Li₃H⁹⁺ as a square: a lower bound from the local energy of a combination of Slater functions

An electron moves around these fixed nuclei, with positions (x, y, z) in bohr:
  1: charge 1 at (0.395, 0.395, 0)
  2: charge 3 at (−0.205, 0.395, 0)
  3: charge 3 at (−0.205, −0.205, 0)
  4: charge 3 at (0.395, −0.205, 0)
E is the ground-state energy. In atomic units, without the constant repulsion between the nuclei, H = −∇²/2 + V, where V is the sum over the nuclei of −(charge)/(distance from the nucleus). Write Δ for ∇².
A variational calculation with many Gaussians gives E ≈ −17.027 (computed). The task is to prove a lower bound without a basis set.

Terms that are alike share a coefficient, and are written as sums:
  Σ is over all the nuclei
  Σ_A is over nucleus 1
  Σ_C is over nucleus 3
  Σ_K is over the pairs (1, 2) and (1, 4), 0.60 apart
  Σ_L is over the pairs (2, 3) and (4, 3), 0.60 apart
  Σ_M is over the pair (1, 3), 0.85 apart
  Σ_N is over the pair (2, 4), 0.85 apart
  Σ_T is over the triples (1, 2, 3) and (1, 4, 3)
Inside a sum, a, b and d are the electron's distances from the first, second and third nucleus. So |∇a| = 1 and Δa = 2/a, and c = ∇a·∇b is the cosine of the angle between the directions to the two nuclei. Also r² = x² + y² + z².

For a positive function P, which may have cusps but no kink across a surface, the local energy of φ = P is
  W = Hφ/φ = V − ΔP/(2P).
For any state ψ, integration by parts gives ⟨ψ|H − W|ψ⟩ = ∫|∇ψ − ψ∇φ/φ|²/2 ≥ 0, so E ≥ inf W (Barta's inequality). If P is a linear combination of fixed functions, W ≥ a given bound is one linear constraint on the coefficients for each point, so the best bound comes from linear programs, and needs no integrals. Only a few constraints are active. Adding a multiple of f to P changes W at the rate ((V − W)f − Δf/2)/P. The sum of these rates, weighted by the active constraints' Lagrange multipliers, is the rate at which the best bound starts to change, so it gives the coefficient's sign. The exception is an f that outgrows P far away, as a negative coefficient would then make P negative. Limits are for ε → 0⁺. Where W diverges, the constraint is that its leading coefficient is not negative, and the rates are those of that coefficient. The rates use the printed coefficients. Multipliers and optimized values are only computed. The multipliers add up to 1, apart from those where W diverges, and negligible ones are left out. “Proved” means that P > 0 and W ≥ the bound were verified for all configurations by interval arithmetic on boxes, with 1/r as a coordinate far away, and with each pole bounded through its coefficient. Proved bounds are rounded down, and the gaps and their percentages come from the bounds and E as printed.

Far away, W tends to −k²/2 if P falls off as exp(−kr), so the bound can only approach E if k ≤ √(−2E) ≈ 5.84. Start with equal orbitals on all the nuclei, P = Σ(exp(−5.1a)). At a nucleus, W has a pole with coefficient 5.1/P minus the charge. For one nucleus of each kind:
  nucleus 1: P ≈ 1.107, coefficient 3.607
  nucleus 2: P ≈ 1.107, coefficient 1.607
  nucleus 3: P ≈ 1.107, coefficient 1.607
No pole is negative, and E ≥ −25 is proved, which leaves a gap of 8.0 to the computed E. W is lowest at (0.04, 0.04, 0), 0.35 from nucleus 3, which is constraint (1).

Each new term comes from a scan of simple ones, with exponents and constants sized from the variational calculation. Every candidate in turn is added, with all the coefficients roughly optimized, and is set aside if that fails or makes them very large. One of the rest is picked by how close its bound comes to the computed E, with a penalty for a long formula. The other candidates shown are sampled afterwards, favouring those that gain, but leaving out any that beat it or nearly tie. Pairs of the candidates shown are tried too, though some may be skipped. A pair is kept only if it looks clearly better than those tried that include the term picked and have no tiny coefficient. The search also tries dropping a term that it added earlier. These tries are reported only when they are adopted.

Round 1. About 130 candidates are tried for a term βf, including these:
  f = Σ_N(exp(−2.55a − 2.55b)/(a + b)), Δf = Σ_N((−5.1/(a(a + b)) − 5.1/(b(a + b)) + 13.005(1 + c)/(a + b) − 2/(a(a + b)²) − 2/(b(a + b)²) + 10.2(1 + c)/(a + b)² + 4(1 + c)/(a + b)³) exp(−2.55a − 2.55b)).
  f = Σ_T(exp(−1.7a − 1.7b − 1.7d)).
  f = Σ_C(exp(−10a)), Δf = Σ_C((100 − 20/a) exp(−10a)).
  f = Σ_K((a + b) exp(−2.55a − 2.55b)), Δf = Σ_K((2/a − 5.1(a + b)/a + 2/b − 5.1(a + b)/b − 10.2(1 + c) + 13.005(1 + c)(a + b)) exp(−2.55a − 2.55b)). It outgrows P far away, so β ≥ 0.
  f = Σ_K(exp(−7.5a − 7.5b)), Δf = Σ_K((−15/a − 15/b + 112.5(1 + c)) exp(−7.5a − 7.5b)).
With all the coefficients optimized again:
  f | rate at (1) | best β | bound
  Σ_N(exp(−2.55a − 2.55b)/(a + b)) | 4.5 | 2.9 | −21.9
  Σ_T(exp(−1.7a − 1.7b − 1.7d)) | 5.4 | 5.7 | −19.2
  Σ_C(exp(−10a)) | −1.4 | −0.25 | −24.6
  Σ_K((a + b) exp(−2.55a − 2.55b)) | 2.0 | 2.0 | −23.5
  Σ_K(exp(−7.5a − 7.5b)) | −0.13 | −3.9 | −24.4
Keep Σ_T(exp(−1.7a − 1.7b − 1.7d)), so that P = Σ(exp(−5.1a)) + β Σ_T(exp(−1.7a − 1.7b − 1.7d)).
With β = 6, E ≥ −19.3 is proved, which leaves a gap of 2.3.
At the optimum, the active constraint is:
  (1) (−0.36, −0.03, 0), 0.23 from nucleus 3: multiplier 1

Round 2. About 130 candidates are tried for a term γf, including these:
  f = Σ_M(exp(−5.1a − 2.55b)), Δf = Σ_M((−10.2/a − 5.1/b + 6.5025(5 + 4c)) exp(−5.1a − 2.55b)).
  f = Σ_N(ab exp(−7.5a − 7.5b)), Δf = Σ_N((2a/b + 2b/a − 15a(2 + c) − 15b(2 + c) + 2c + 112.5ab(1 + c)) exp(−7.5a − 7.5b)).
  f = Σ_N(ab exp(−5a − 5b)), Δf = Σ_N((2a/b + 2b/a − 10a(2 + c) − 10b(2 + c) + 2c + 50ab(1 + c)) exp(−5a − 5b)).
  f = Σ_L(exp(−2.55a − 2.55b)), Δf = Σ_L((−5.1/a − 5.1/b + 13.005(1 + c)) exp(−2.55a − 2.55b)).
  f = Σ_L((a² − b²) exp(−10a)), Δf = Σ_L((−60a + 20b²/a + 100a² − 100b² + 40bc) exp(−10a)).
With all the coefficients optimized again:
  f | rate at (1) | best γ | bound
  Σ_M(exp(−5.1a − 2.55b)) | −0.045 | −8.4 | −18.81
  Σ_N(ab exp(−7.5a − 7.5b)) | −0.00062 | −170 | −19.08
  Σ_N(ab exp(−5a − 5b)) | −0.0021 | −47 | −19.09
  Σ_L(exp(−2.55a − 2.55b)) | 1.0 | 1.7 | −18.14
  Σ_L((a² − b²) exp(−10a)) | 0.057 | no gain (meaning under about 1% of what is left to gain)
Keep Σ_L(exp(−2.55a − 2.55b)), so that P = Σ(exp(−5.1a)) + β Σ_T(exp(−1.7a − 1.7b − 1.7d)) + γ Σ_L(exp(−2.55a − 2.55b)).
With γ = 1.7 and β = 3, E ≥ −18.17 is proved, which leaves a gap of 1.1.
At the optimum, the active constraints are:
  (1) (0.35, −0.05, 0), 0.16 from nucleus 4: multiplier 0.52
  (2) (−0.2, −0.2, 0.27), 0.27 from nucleus 3: multiplier 0.48

Round 3. So far k = 5.1. Try other values in P = Σ(exp(−ka)) + β Σ_T(exp(−ka/3 − kb/3 − kd/3)) + γ Σ_L(exp(−0.5ka − 0.5kb)), with k/3 rounded up to two digits, optimizing the coefficients for each:
  k = 4.2: −20.31
  k = 4.6: −19.11
  k = 5: −18.20
  k = 5.1: −18.14
  k = 5.4: −18.51
  k = 5.8: −19.84
So k stays at 5.1.

Round 4. About 130 candidates are tried for a term δf, including these:
  f = Σ_M(exp(−5.1a)/(1 + b)), Δf = Σ_M((−10.2/(a(1 + b)) + 26.01/(1 + b) − 2/(b(1 + b)²) + 10.2c/(1 + b)² + 2/(1 + b)³) exp(−5.1a)).
  f = Σ_M(exp(−5.1a − 2.55b)).
  f = Σ_L(exp(−7.5a − 7.5b)), Δf = Σ_L((−15/a − 15/b + 112.5(1 + c)) exp(−7.5a − 7.5b)).
  f = Σ_M(exp(−1.02a − 4.08b)), Δf = Σ_M((−2.04/a − 8.16/b + 1.0404(17 + 8c)) exp(−1.02a − 4.08b)).
  f = Σ_A(a² exp(−15a)), Δf = Σ_A((6 − 90a + 225a²) exp(−15a)).
With all the coefficients optimized again:
  f | rates at (1), (2) | weighted sum | best δ | bound
  Σ_M(exp(−5.1a)/(1 + b)) | −0.51, −0.087 | −0.31 | −1.9 | −17.86
  Σ_M(exp(−5.1a − 2.55b)) | −0.12, −0.047 | −0.085 | −2.0 | −18.01
  Σ_L(exp(−7.5a − 7.5b)) | −0.025, −0.089 | −0.056 | −0.82 | −18.11
  Σ_M(exp(−1.02a − 4.08b)) | −0.405, 0.427 | −0.0056 | no gain
  Σ_A(a² exp(−15a)) | −0.0063, −0.00010 | −0.0033 | −66 | −17.96
Keep Σ_M(exp(−5.1a)/(1 + b)), so that P = Σ(exp(−5.1a)) + β Σ_T(exp(−1.7a − 1.7b − 1.7d)) + γ Σ_L(exp(−2.55a − 2.55b)) + δ Σ_M(exp(−5.1a)/(1 + b)).
With δ = −1.8, γ = 2.4 and β = 2.7, E ≥ −17.87 is proved, which leaves a gap of 0.84.

Round 5. About 130 candidates are tried for a term ηf, including these:
  f = Σ_L(exp(−7.5a − 7.5b)).
  f = exp(−5.1√(0.5 + r²)), Δf = (26.01r²/(0.5 + r²) + 5.1r²/((0.5 + r²)√(0.5 + r²)) − 15.3/√(0.5 + r²)) exp(−5.1√(0.5 + r²)).
  f = Σ_L(exp(−5a − 5b)), Δf = Σ_L((−10/a − 10/b + 50 + 50c) exp(−5a − 5b)).
  f = Σ_L(exp(−4.08a − 1.02b)), Δf = Σ_L((−8.16/a − 2.04/b + 1.0404(17 + 8c)) exp(−4.08a − 1.02b)).
  f = Σ_L((b² − a²) exp(−15b)), Δf = Σ_L((30a²/b − 90b − 225a² + 60ac + 225b²) exp(−15b)).
  f = Σ_N((a + b) exp(−2.55a − 2.55b)), Δf = Σ_N((2/a − 5.1(a + b)/a + 2/b − 5.1(a + b)/b − 10.2(1 + c) + 13.005(1 + c)(a + b)) exp(−2.55a − 2.55b)). It outgrows P far away, so η ≥ 0.
With all the coefficients optimized again:
  f | best η | bound
  Σ_L(exp(−7.5a − 7.5b)) | −4.1 | −17.61
  exp(−5.1√(0.5 + r²)) | 4.0 | −17.76
  Σ_L(exp(−5a − 5b)) | −1.4 | −17.56
  Σ_L(exp(−4.08a − 1.02b)) | −0.42 | −17.72
  Σ_L((b² − a²) exp(−15b)) | 0.085 | −17.80
  Σ_N((a + b) exp(−2.55a − 2.55b)) | no gain
Keep Σ_L(exp(−5a − 5b)), so that P = Σ(exp(−5.1a)) + β Σ_T(exp(−1.7a − 1.7b − 1.7d)) + γ Σ_L(exp(−2.55a − 2.55b)) + δ Σ_M(exp(−5.1a)/(1 + b)) + η Σ_L(exp(−5a − 5b)).
With η = −1.4, δ = −1.9, γ = 2.57 and β = 3.1, E ≥ −17.58 is proved, which leaves a gap of 0.55.

Round 6. About 120 candidates are tried for a term ζf, including these:
  f = Σ_N(ab exp(−7.5a − 7.5b)).
  f = Σ_A(a² exp(−10a)), Δf = Σ_A((6 − 60a + 100a²) exp(−10a)).
  f = Σ_A(a² exp(−15a)).
  f = Σ_N(exp(−2.55a − 2.55b)/(a + b)).
  f = Σ_N(exp(−5.1b)/(0.3 + a) + exp(−5.1a)/(0.3 + b)), Δf = Σ_N((−10.2/(a(0.3 + b)) + 26.01/(0.3 + b) − 2/(b(0.3 + b)²) + 10.2c/(0.3 + b)² + 2/(0.3 + b)³) exp(−5.1a) + (−10.2/(b(0.3 + a)) + 26.01/(0.3 + a) − 2/(a(0.3 + a)²) + 10.2c/(0.3 + a)² + 2/(0.3 + a)³) exp(−5.1b)).
  f = Σ_C(a² exp(−5.1a)), Δf = Σ_C((6 − 30.6a + 26.01a²) exp(−5.1a)). It outgrows P far away, so ζ ≥ 0.
With all the coefficients optimized again:
  f | best ζ | bound
  Σ_N(ab exp(−7.5a − 7.5b)) | 94 | −17.49
  Σ_A(a² exp(−10a)) | −3.5 | −17.53
  Σ_A(a² exp(−15a)) | −3.1 | −17.55
  Σ_N(exp(−2.55a − 2.55b)/(a + b)) | 0.40 | −17.42
  Σ_N(exp(−5.1b)/(0.3 + a) + exp(−5.1a)/(0.3 + b)) | 0.14 | −17.49
  Σ_C(a² exp(−5.1a)) | no gain
Keep Σ_N(exp(−2.55a − 2.55b)/(a + b)), so that P = Σ(exp(−5.1a)) + β Σ_T(exp(−1.7a − 1.7b − 1.7d)) + γ Σ_L(exp(−2.55a − 2.55b)) + δ Σ_M(exp(−5.1a)/(1 + b)) + η Σ_L(exp(−5a − 5b)) + ζ Σ_N(exp(−2.55a − 2.55b)/(a + b)).
With ζ = 0.4, η = −2, δ = −1.8, γ = 3 and β = 2.7, E ≥ −17.44 is proved, which leaves a gap of 0.41.

In all, P = Σ(exp(−5.1a)) + 2.7 Σ_T(exp(−1.7a − 1.7b − 1.7d)) + 3 Σ_L(exp(−2.55a − 2.55b)) − 1.8 Σ_M(exp(−5.1a)/(1 + b)) − 2 Σ_L(exp(−5a − 5b)) + 0.4 Σ_N(exp(−2.55a − 2.55b)/(a + b))
gives E ≥ −17.44. The gap is 2.4% of the binding energy, −E.